Bottom of the lowest band, from local energies, in a tetragonal lattice with space group P4₁2₁2

A particle in the infinite continuum has H = −∇² + V, where

V = −2 C₁ − 3 C₂
C₁ = sin x cos z + sin x sin z + sin y cos z − sin y sin z
C₂ = sin(x + y) cos z − sin(x − y) sin z

The coordinates are the phases bᵢ·r of the cell's reciprocal basis, so ∇² = ∂x² + ∂y² + 0.75∂z², with energies in units of ħ²b₁²/2m. Reciprocal vectors G = (h, j, l) have integer entries, and |G|² = h² + j² + 0.75l². Bound the least energy E₀, which is measured from V's mean.

Bounds are rounded outwards (lower ones down, upper ones up). Percentages come from the printed numbers.

Term by term V ≥ −(2×4 + 3×2) = −14, and subdividing the cell proves V ≥ v = −6.1. To improve on E₀ ≥ −6.1, write H = (∇ + ∇S)†·(∇ + ∇S) + ε, with S real and periodic. Here ε = V + ∇²S − |∇S|² is the local energy of exp(−S). The first term is nonnegative and annihilates exp(−S), so min ε ≤ E₀ ≤ max ε (Barta).

Build S from C₁ and C₂. Each symmetrized wave C below has −∇²C = tC, so its coefficient in ∇Cᵢ·∇Cⱼ is that in CᵢCⱼ times (tᵢ + tⱼ − t)/2.

wave | t | size at most
C₁ | 1.75 | 4
C₂ | 2.75 | 2
C₃ = cos 2x + cos 2y | 4 | 2
C₄ = cos x cos 2z + cos y cos 2z | 4 | 2
C₅ = sin 2x sin y + sin x sin 2y | 5 | 2
C₆ = sin x sin y cos 2z | 5 | 1
C₇ = cos 2x sin 2z − cos 2y sin 2z | 7 | 2
C₈ = cos 2x cos 2y | 8 | 1
C₉ = cos 2x cos y cos 2z + cos x cos 2y cos 2z | 8 | 2
C₁₀ = sin 2x sin y sin 2z − sin x sin 2y sin 2z | 8 | 2
C₁₁ = sin 2x sin 2y cos 2z | 11 | 1

C₁² = 1 − (1/2) C₃ + 2 C₆ − (1/2) C₇, so |∇C₁|² = 7/4 + (1/8) C₃ − (3/2) C₆ + (7/8) C₇
C₁C₂ = (1/2) C₄ + (1/2) C₅ − (1/2) C₉ + (1/2) C₁₀, so ∇C₁·∇C₂ = (1/8) C₄ − (1/8) C₅ + (7/8) C₉ − (7/8) C₁₀
C₂² = 1/2 + (1/2) C₇ − (1/2) C₈ + (1/2) C₁₁, so |∇C₂|² = 11/8 − (3/8) C₇ + (5/8) C₈ − (11/8) C₁₁

For S = s₁C₁ + s₂C₂, ε has mean −1.75 s₁² − 1.375 s₂², and its terms include C₁ times −2 − 1.75 s₁ and C₂ times −3 − 2.75 s₂.

The coefficients −8/7 and −12/11 would make ∇²S cancel V. Tuned for a term-by-term estimate, S = −0.33 C₁ − 0.5 C₂ gives
ε = −0.534325 − 1.4225 C₁ − 1.625 C₂ − 0.0136125 C₃ − 0.04125 C₄ + 0.04125 C₅ + 0.16335 C₆ − 0.0015375 C₇ − 0.15625 C₈ − 0.28875 C₉ + 0.28875 C₁₀ + 0.34375 C₁₁.
The waves add up to at most 10.954 in size, so E₀ ≥ −11.49, which is no better than v.

Tuned for the true minimum, S = −0.46 C₁ − 0.6 C₂ gives
ε = −0.8653 − 1.195 C₁ − 1.35 C₂ − 0.02645 C₃ − 0.069 C₄ + 0.069 C₅ + 0.3174 C₆ − 0.05015 C₇ − 0.225 C₈ − 0.483 C₉ + 0.483 C₁₀ + 0.495 C₁₁.
Subdivision proves −3.35 ≤ ε ≤ 3.3 everywhere.

Since min ε is concave in S, it can be maximized numerically, and then proved by subdivision. The listed waves join S in order of their terms' sizes in the last ε above. The shortfall is measured from the upper end of −2.499 ≤ E₀ ≤ −2.498, which Ritz's method and a Schur complement give in 570 fully symmetric functions (the ground state is positive, so it has that symmetry).

waves in S | rounded coefficients of C₁, C₂ | E₀ ≥ | relative shortfall | time
C₁ and C₂ | −0.46, −0.61 | −3.35 | 34% | 0.1 s
+ C₉, C₁₀ | −0.58, −0.68 | −3.04 | 22% | 0.7 s
+ C₆, C₈, C₁₁ | −0.60, −0.78 | −2.86 | 14% | 3.5 s
+ C₃, C₄, C₅, C₇ | −0.67, −0.76 | −2.76 | 10% | 0.5 s
+ 11 more from the previous row's ε | −0.74, −0.79 | −2.67 | 6.9% | 0.9 s

Second-order perturbation theory gives −2²×1/1.75 − 3²×(1/2)/2.75 ≈ −3.922, which is provably too low, by about 57% of |E₀|.

Scale V by λ, and compare the first row's bound and relative shortfall with those of the Schur complement on the 4 functions of least t, which lowers λV among the rest to a floor proved afresh for each λ. Barta's bounds use the unrounded coefficients.

λ | E₀ at most | floor of λV | rounded coefficients in S | Barta | Schur
0.25 | −0.2308 | −1.53 | −0.20, −0.23 | −0.446 (93%) | −0.2351 (1.9%)
1 | −2.498 | −6.1 | −0.46, −0.61 | −3.35 (34%) | −3.69 (48%)
4 | −16.4 | −24.4 | −0.98, −1.4 | −18.2 (11%) | −25.5 (55%)
16 | −81.3 | −97.6 | −2.0, −3.0 | −84.4 (3.8%) | −115.4 (42%)

Barta's bound is the higher only at λ = 1, 4 and 16.